Onsager's lower bound for Np²⁺

The neptunium ion Np²⁺ has 91 electrons and a fixed nucleus, with H = Σᵢ(−½∇ᵢ² − 93/rᵢ) + W (continuum, nonrelativistic, atomic units), where W sums 1/rᵢⱼ over 4095 pairs. Bound its lowest energy E by replacing W with a one-electron potential.

Bounds are rounded outwards (lower ones down, upper ones up). Gaps and percentages come from the printed numbers.

The Hartree–Fock determinant [Rn] 5f⁵ ⁶H° gives E ≤ −26331. Its repulsion, 9785, is a spherical Hartree energy of 10224 less X = 439 for exchange and self-interaction. Dropping W leaves hydrogenic shells with 2, 8, 18, 32 and 31 electrons, so E ≥ −93²(2/2 + 8/8 + 18/18 + 32/32 + 31/50) ≥ −39959.

Smear each electron into a unit cloud ∝ exp(−|x − xᵢ|²/s²). By Newton's theorem two clouds repel by at most 1/rᵢⱼ, and the 91 clouds minus any screening charge σ have positive Coulomb energy, a square that we drop. If σ is a sum of Gaussians with charges q and radii a,

W ≥ Σᵢu(rᵢ) − D,  u(r) = Σq erf(r/√(a² + s²))/r − 1/(√(2π)s),  D = ΣΣqq′/√(π(a² + a′²)).

The electrons are now independent, so E is at least the sum of the 91 lowest levels of −½∇² − 93/r + u, less D. One Gaussian, with q = 69.3, a = 0.22 and s = 0.058, makes u = 69.3 erf(r/√0.051764)/r − 1/(0.058√(2π)) and D = 69.3²/(0.22√(2π)) ≤ 8708.72. Sturm counts bound the levels from below, per electron: 1s² −3988.46, 2s² −754.69, 2p⁶ −751.78, 3s² −190.75, 3p⁶ −185.44, 3d¹⁰ −174.15, 4s² −56.16, 4p⁶ −51.79, 4d¹⁰ −42.46, 5s² −30.56, 5p⁶ −28.85, 4f¹⁴ −27.54, 5d¹⁰ −25.50, 6s² −21.00, 5f¹¹ −20.35, so E ≥ −19220.91 − 8708.72 ≥ −27930.

Mean radii run from 0.016 to 1.9, so let each electron take, at each r, the allowed s that makes u largest. Each row refits the parameters (the first four rows start from the later ones), and its gap is measured from −26331.

Gaussians in σ | total charge | allowed widths | E ≥ | gap | gap/X | seconds
1 | 69.3 | 0.058 | −27930 | 1599 | 3.64 | 0.7
6 | 90.78 | 0.045 | −27294 | 963 | 2.19 | 1
5 | 90.6 | 0.026, 0.098 | −26946 | 615 | 1.40 | 1
6 | 90.8 | 0.021, 0.056, 0.17 | −26857 | 526 | 1.20 | 1
1 | 67.1 | all | −27639 | 1308 | 2.98 | 0.4
2 | 80.3 | all | −26887 | 556 | 1.27 | 0.6
3 | 87.4 | all | −26781 | 450 | 1.03 | 2
4 | 89.3 | all | −26760 | 429 | 0.977 | 2
5 | 89.9 | all | −26758 | 427 | 0.973 | 3
6 | 90.8 | all | −26757 | 426 | 0.970 | 3

Of the first row's gap, more Gaussians alone remove 40%, free widths alone 18%, and both 73%.

With the single width 0.045, (q, a) = (4.2, 0.05), (0.58, 0.076), (15.3, 0.097), (33.7, 0.26), (23.4, 0.64), (13.6, 1.6) gives D ≤ 9620.86 and, per electron, the lower bounds 1s² −3902.87, 2s² −697.18, 2p⁶ −686.86, 3s² −179.22, 3p⁶ −170.43, 3d¹⁰ −150.43, 4s² −50.86, 4p⁶ −46.37, 4d¹⁰ −37.04, 4f¹⁴ −23.37, 5s² −17.98, 5p⁶ −16.20, 5d¹⁰ −12.90, 6s² −10.39, 6p⁶ −9.89, 5f⁵ −9.26, so E ≥ −17672.68 − 9620.86 ≥ −27294.

The last row's (q, a) = (1.5, 0.015), (5, 0.04), (13.8, 0.099), (31.6, 0.25), (23.9, 0.6), (15, 1.3) gives D ≤ 10192.21 (the unrounded sum of self-energies near 59.8, 249, 767, 1593, 380, 69.0 and cross terms near 198, 233, 214, 67.4, 19.5, 729, 704, 224, 65.1, 1830, 612, 179, 1311, 404, 283). At a few radii, with one term for each Gaussian and the smeared electron's self-energy last, adding the terms as rounded:

r | best s | u(r) | screened charge 93 − ru
0.01 | 0.011 | 83 + 133 + 156 + 142 + 45 + 13 − 36 = 536 | 87.6
0.03 | 0.017 | 47 + 112 + 151 + 142 + 45 + 13 − 23 = 487 | 78.4
0.1 | 0.036 | 15.0 + 49.6 + 113.2 + 134.1 + 44.5 + 13.0 − 11.1 = 358.3 | 57.2
0.3 | 0.084 | 5.0 + 16.7 + 46.0 + 94.0 + 41.1 + 12.8 − 4.7 = 210.9 | 29.7
1 | 0.30 | 1.50 + 5.00 + 13.80 + 31.59 + 23.06 + 10.66 − 1.33 = 84.28 | 8.7
3 | 1.1 | 0.50 + 1.67 + 4.60 + 10.53 + 7.96 + 4.94 − 0.36 = 29.84 | 3.5

Its lowest levels, beside those of the bare nucleus:

subshell | electrons | −93²/2n² | level ≥ | running sum
1s | 2 | −4325 | −3804.26 | −7608.52
2s | 2 | −1081 | −666.27 | −8941.06
2p | 6 | −1081 | −646.57 | −12820.48
3s | 2 | −481 | −170.37 | −13161.22
3p | 6 | −481 | −160.36 | −14123.38
3d | 10 | −481 | −141.24 | −15535.78
4s | 2 | −270 | −44.33 | −15624.44
4p | 6 | −270 | −39.60 | −15862.04
4d | 10 | −270 | −30.65 | −16168.54
4f | 14 | −270 | −18.14 | −16422.50
5s | 2 | −173 | −10.29 | −16443.08
5p | 6 | −173 | −8.41 | −16493.54
5d | 10 | −173 | −5.07 | −16544.24
6s | 2 | −120 | −2.10 | −16548.44
6p | 6 | −120 | −1.56 | −16557.80
5f | 5 | −173 | −1.23 | −16563.95

So E ≥ −16563.95 − 10192.21 ≥ −26757, and the gap of 426 is 1.6% of the upper bound's size and 4.4% of the repulsion. Deleting each Gaussian in turn, without refitting, costs 61, 350, 1260, 2498, 564 and 90.

Evaluating each step in the determinant splits the gap (uncertified):

source | first row | last row
smearing | 632 | 184
square: clouds about their spherical mean | 360 | 237
square: that mean minus σ | 485 | 2
the rest: orbital relaxation, mesh and rounding | 122 | 3

The hole energy, u minus the potential of σ, stands in for exchange. Per electron:

orbital | ⟨r⟩ | s there | exchange | hole energy | ratio
1s | 0.016 | 0.013 | −32.8 | −50.1 | 1.5
2s | 0.068 | 0.028 | −13.7 | −23.8 | 1.7
2p | 0.057 | 0.025 | −13.7 | −26.5 | 1.9
3s | 0.17 | 0.053 | −7.09 | −12.9 | 1.8
3p | 0.16 | 0.051 | −6.96 | −13.5 | 1.9
3d | 0.14 | 0.046 | −6.82 | −14.3 | 2.1
4s | 0.36 | 0.099 | −3.85 | −6.97 | 1.8
4p | 0.36 | 0.099 | −3.70 | −7.07 | 1.9
4d | 0.35 | 0.097 | −3.43 | −7.07 | 2.1
4f | 0.34 | 0.094 | −3.00 | −6.96 | 2.3
5s | 0.74 | 0.22 | −1.74 | −3.34 | 1.9
5p | 0.77 | 0.23 | −1.59 | −3.23 | 2.0
5d | 0.87 | 0.26 | −1.26 | −2.88 | 2.3
5f | 1.3 | 0.41 | −0.816 | −1.96 | 2.4
6s | 1.7 | 0.57 | −0.582 | −1.27 | 2.2
6p | 1.9 | 0.65 | −0.457 | −1.10 | 2.4

Summed over the determinant's electrons, hole energies overshoot exchange by 35, 97, 126, 118, 35 and 5.2 in shells n = 1, 2, 3, 4, 5 and 6. The gap is 418 times the 5f orbital's binding energy, 1.02, far too coarse for ionization energies.